Two protons and three neutrons in the 0f7/2 shell with a delta force: bounds on the lowest I = 13/2, T = 1/2 level

Two protons and three neutrons occupy one j = 7/2 orbit, a finite basis of 16 states, as in the simplest model of ⁴⁵Ti on a ⁴⁰Ca core. In MeV,
H = −2 n₀ − 0.52 n₁ − 0.48 n₂ − 0.25 n₃ − 0.23 n₄ − 0.23 n₅ − 0.12 n₆ − 0.41 n₇,
where n_J counts the pairs of angular momentum J = 0, …, 7 (isospin 1 for even J, 0 for odd). The pair energies are those of an attractive contact force whose spin-triplet strength is 0.5 times its singlet strength, scaled and rounded. Bound E, the lowest of the nine levels with total spin I = 13/2 and isospin T = 1/2.

Bounds are rounded outwards (lower ones down, upper ones up), and the certificate's collected terms down. Gaps and percentages come from the printed numbers.

⟨H⟩ depends only on the mean n_J ≥ 0, so minimizing it under any conditions that every state obeys bounds E from below. There are 5·4/2 = 10 pairs, so E ≥ 10·(−2) = −20. Written as a sum over pairs, T² fixes Y = n₀ + n₂ + n₄ + n₆ at T(T + 1)/2 + 3·5·3/8 = 6. Likewise I² fixes X = 2 n₁ + 6 n₂ + 12 n₃ + 20 n₄ + 30 n₅ + 42 n₆ + 56 n₇ at I(I + 1) + 5·3·j(j + 1) = 195/4 + 945/4 = 285. These sum rules give −10.91, at n₀ = 191/42, n₆ = 61/42 and n₇ = 4.

The square of the rank-k multipole operator (k = 2, …, 7) can't be negative. Recoupled into pairs, it is G_k = 5 + 2 Σ R_k(J) n_J ≥ 0, with R_k(J) = −8(−1)^J{7/2 7/2 J; 7/2 7/2 k} (a 6j symbol). The isovector one (k ≥ 1) is G′_k = 15 + 2 (Σ_(J even) − 3 Σ_(J odd)) R_k(J) n_J ≥ 0. The SO(5) quasi-spin Casimir gives n₀ = [(5 − v)(17 − v)/4 + t(t + 1) − 3/4]/8 at seniority v and reduced isospin t. State counting allows (v, t) = (3, 1/2) and (5, 1/2), with n₀ = 7/8 and 0, so n₀ ≤ 7/8.

Of these 14 inequalities the minimum violates six. Each step imposes the violated one that raises the bound most. Only the closest runners-up are named, and bounds come from the unrounded minima.
1. Imposing n₀ ≤ 7/8 gives E ≥ −5.55, at n₀ = 7/8, n₂ ≈ 4.28, n₆ ≈ 0.840 and n₇ = 4. In its place, G₇ (which was −4.1) would give −8.62, G′₁ (which was −12) would give −8.93 and G₅ (which was −4.3) would give −8.98.
2. G′₁ = 15 − (126 n₀ − 354 n₁ + 102 n₂ − 234 n₃ + 46 n₄ − 18 n₅ − 42 n₆ + 294 n₇)/63 is −11.8 there. Imposing G′₁ ≥ 0 gives E ≥ −5.18, at n₀ = 7/8, n₁ ≈ 0.860, n₂ ≈ 2.99, n₆ ≈ 2.13 and n₇ ≈ 3.14. In its place, G₇ (which was −0.75) would give −5.44.
Now all 14 hold. For a certificate, subtract the conditions with rounded multipliers, collect terms, and give all 10 pairs the lowest coefficient:
H ≥ H − 1.46 (7/8 − n₀) − 0.0314 G′₁ − 0.235 (Y − 6) − 0.00801 (X − 285)
≥ 1.9443 − 0.7122 n₀ − 0.7125 n₁ − 0.7123 n₂ − 0.4628 n₃ − 0.6023 n₄ − 0.4793 n₅ − 0.7124 n₆ − 0.7121 n₇
≥ 1.9443 − 10·0.7125 ≥ −5.19. The unrounded certificate, which isn't printed, proves the stronger −5.18.
Leaving out one group at a time, the linear program falls to −7.18 without seniority and to −5.44 without the G′_k, and can spare the even-rank G_k or the odd-rank G_k.

Trial states in this sector bound E from above. One of greatest G₂, with n_J ≈ 0.33, 0.34, 1.90, 0.87, 1.90, 0.39, 1.87, 2.40, gives E ≤ −3.70. The best I = 13/2, T = 1/2 vector in 52 determinants (10 ms), with n_J ≈ 0.85, 0.27, 0.79, 0.67, 2.64, 0.95, 1.72, 2.11, gives E ≤ −4.28. The best vector's excess of 0.91 MeV over −5.19 comes from the certificate's terms (multiplier times value in the unrounded state), led by 0.1102·2.64 for n₄ (32%), 0.2332·0.947 for n₅ (24%), 0.0314·5.69 for G′₁ (20%), 0.2497·0.672 for n₃ (18%) and 1.46·0.0257 for (7/8 − n₀) (4%). The other 2% is rounding and smaller terms.

For O of the form a†a†a† (T1) or a†a†a (T2), the three-body terms of O†O + OO† ≥ 0 cancel, which leaves 37 matrix conditions on the n_J, of size ≤ 8. Step 2 violates eight, above all T2 at rank 9/2 and isospin 1/2. That one implies −19 n₀ + 116 n₁ − 23 n₂ + 174 n₃ + 8 n₄ + 74 n₅ + 35 n₆ − 49 n₇ ≥ 0, where step 2 has −65, and this cut alone gives −5.07. With all 37, a minimum (uncertified) has n_J ≈ 0.88, 0.75, 2.45, 0.30, 0.40, 0.16, 2.28, 2.80.
conditions | E ≥ | gap | time
sum rules | −10.91 | 539% | <1 ms
linear program | −5.18 | 73% | <1 ms
+ T1 | −5.18 | 73% | 10 ms
+ T2 | −4.94 | 54% | 30 ms
Gaps to the upper bound are shares of the 1.23 MeV of binding below −3.05, the mean energy of all T = 1/2 states. So −4.94 ≤ E ≤ −4.28 MeV, with the lower bound from the T2 row, whose own certificate isn't printed.

Nearby spins have these numbers of levels, two lower bounds and upper bound.
I | levels | linear program | + T1, T2 | E ≤
5/2 | 8 | −6.05 | −5.82 | −5.49
7/2 | 10 | −7.02 | −6.74 | −6.29
9/2 | 10 | −5.92 | −5.68 | −5.00
11/2 | 10 | −5.83 | −5.58 | −5.08
13/2 | 9 | −5.18 | −4.94 | −4.28
15/2 | 8 | −5.61 | −5.32 | −4.63
17/2 | 6 | −4.93 | −4.65 | −4.15
19/2 | 5 | −4.77 | −4.47 | −4.15
The lowest T = 1/2 level lies at or below −6.29. Run on all 14 possible spins, listed or not, the linear program proves that it has I = 7/2, the least bound among the rest being −6.09 at I = 3/2.